The mixture A₅B₂C in a one-dimensional trap, with contact forces

Five bosons A of mass 2, two bosons B of mass 3 and one particle C of mass 6 move in ℝ, each with p²/2m + ½mx² (ħ = ω = 1). A pair at distance r has V = 0 for AA, V = −0.2δ(r) for AB, V = −0.3δ(r) for AC, V = 0.2δ(r) for BB and V = 0.2δ(r) for BC. E is the ground-state energy.

Bounds, including those on the pairs' levels, are rounded outwards (lower ones down, upper ones up). The gap and percentages come from the printed numbers.

The total mass is 10 + 6 + 6 = 22. Post's identity makes H − 1/2 a sum of pair terms ½wp² + ½kr² + V, with k = mm′/22 and w = (m + m′)²/(22mm′). For gδ(r) the lowest level is η√(wk), where 2Γ(¾ − η/2)/Γ(¼ − η/2) = −γ and γ = g/(w³k)^¼.
pair | number | k | w | √(wk) | γ | η | level ≥
AA | 10 | 2/11 | 2/11 | 0.1818 | 0 | 0.5000 | 0.0909
AB | 10 | 3/11 | 25/132 | 0.2273 | −0.9640 | −0.3005 | −0.0684
AC | 5 | 6/11 | 8/33 | 0.3636 | −1.0104 | −0.3547 | −0.1290
BB | 1 | 9/22 | 2/11 | 0.2727 | 0.8981 | 0.8649 | 0.2358
BC | 2 | 9/11 | 9/44 | 0.4091 | 0.6914 | 0.8016 | 0.3279
So E ≥ 0.5 + 10 × 0.0909 − 10 × 0.0684 − 5 × 0.1290 + 0.2358 + 2 × 0.3279 = 0.9716.

The internal kinetic energy of A₅ and B₂ can be reshared, since any normalized mix of pᵢ − P/N, pⱼ − P′/N′ and two species' relative momentum is conjugate to r, with P and P′ their total momenta. A share s from N bosons of total mass M gives like pairs w = 4s/M, and n unlike pairs √w = Σ√(s(N − 1)²/Mn) + √((M + M′)²/22MM′n). A gives 0.15 (was 5/11) to AA, 0.41 (was 3/11) to AB and 0.44 (was 3/11) to AC; B gives 0.77 (was 5/11) to AB, 0.14 (was 3/11) to BB and 0.09 (was 3/11) to BC (60 ms to optimize).
pair | w, rounded down | √(wk) | γ | η | level ≥
AA | 0.15 × 2/5 ≥ 0.060000 | 0.1044 | 0 | 0.5000 | 0.0522
AB | [√(0.41 × 4/25) + √(0.77 × 1/60) + √(16/825)]² ≥ 0.25874 | 0.2656 | −0.7629 | −0.0844 | −0.0225
AC | [√(0.44 × 8/25) + √(32/825)]² ≥ 0.32738 | 0.4226 | −0.8066 | −0.1289 | −0.0545
BB | 0.14 × 2/3 ≥ 0.093333 | 0.1954 | 1.481 | 1.0003 | 0.1954
BC | [√(0.09 × 1/12) + √(1/11)]² ≥ 0.15063 | 0.35106 | 0.86973 | 0.85677 | 0.3007
Now E ≥ 0.5 + 10 × 0.0522 − 10 × 0.0225 − 5 × 0.0545 + 0.1954 + 2 × 0.3007 = 1.3213.

From above take exp(−½Σar²), with a = 0.2 for AA, 0.45 for AB, 0.95 for AC, 0.24 for BB and 0.58 for BC. A pair has ⟨r²⟩ = (1/2)R and ⟨δ⟩ = 1/√(πR), where R is its resistance in a network of conductances a. Modes within A have stiffness 5 × 0.2 + 2 × 0.45 + 1 × 0.95 = 2.85 and within B have stiffness 5 × 0.45 + 2 × 0.24 + 1 × 0.58 = 3.31. Energies are rounded up.
pair | R | (1/4)a(1/m + 1/m′) | (1/4)kR | ⟨V⟩ | all such pairs
AA | 2/2.85 ≈ 0.7018 | 0.0500 | 0.0319 | 0 | 0.8190
AB | (4/5)/2.85 + (1/2)/3.31 + 1/5.4323 ≈ 0.6158 | 0.0938 | 0.0420 | −0.1437 | −0.0790
AC | (4/5)/2.85 + 1/5.672 ≈ 0.4570 | 0.1584 | 0.0624 | −0.2503 | −0.1475
BB | 2/3.31 ≈ 0.6042 | 0.0400 | 0.0618 | 0.1452 | 0.2470
BC | (1/2)/3.31 + 1/3.471 ≈ 0.4392 | 0.0725 | 0.0899 | 0.1703 | 0.6654
With the centre of mass, E ≤ 2.0049.

So 1.3213 ≤ E ≤ 2.0049. The gap 0.6836 is 22% of the trial state's Σ|⟨V⟩| = 3.17, and resharing closed 34% of Post's. Gaussians of the unrounded widths overshoot the reshared levels by totals of 0.0108 for AA, 0.2583 for AB, 0.2285 for AC, 0.0502 for BB and 0.0905 for BC, leaving 0.0453 for the trial state's extra kinetic energy and rounding. Attraction wins, as E is below the free 4.

Changing only AB gives:
V for AB | A's share to AB | Post | reshared | upper
0.2δ(r) | 0.16 | 3.662 | 3.899 | 4.505
−0.1δ(r) | 0.27 | 2.042 | 2.262 | 2.693
−0.4δ(r) | 0.627 | −2.430 | −1.012 | 0.453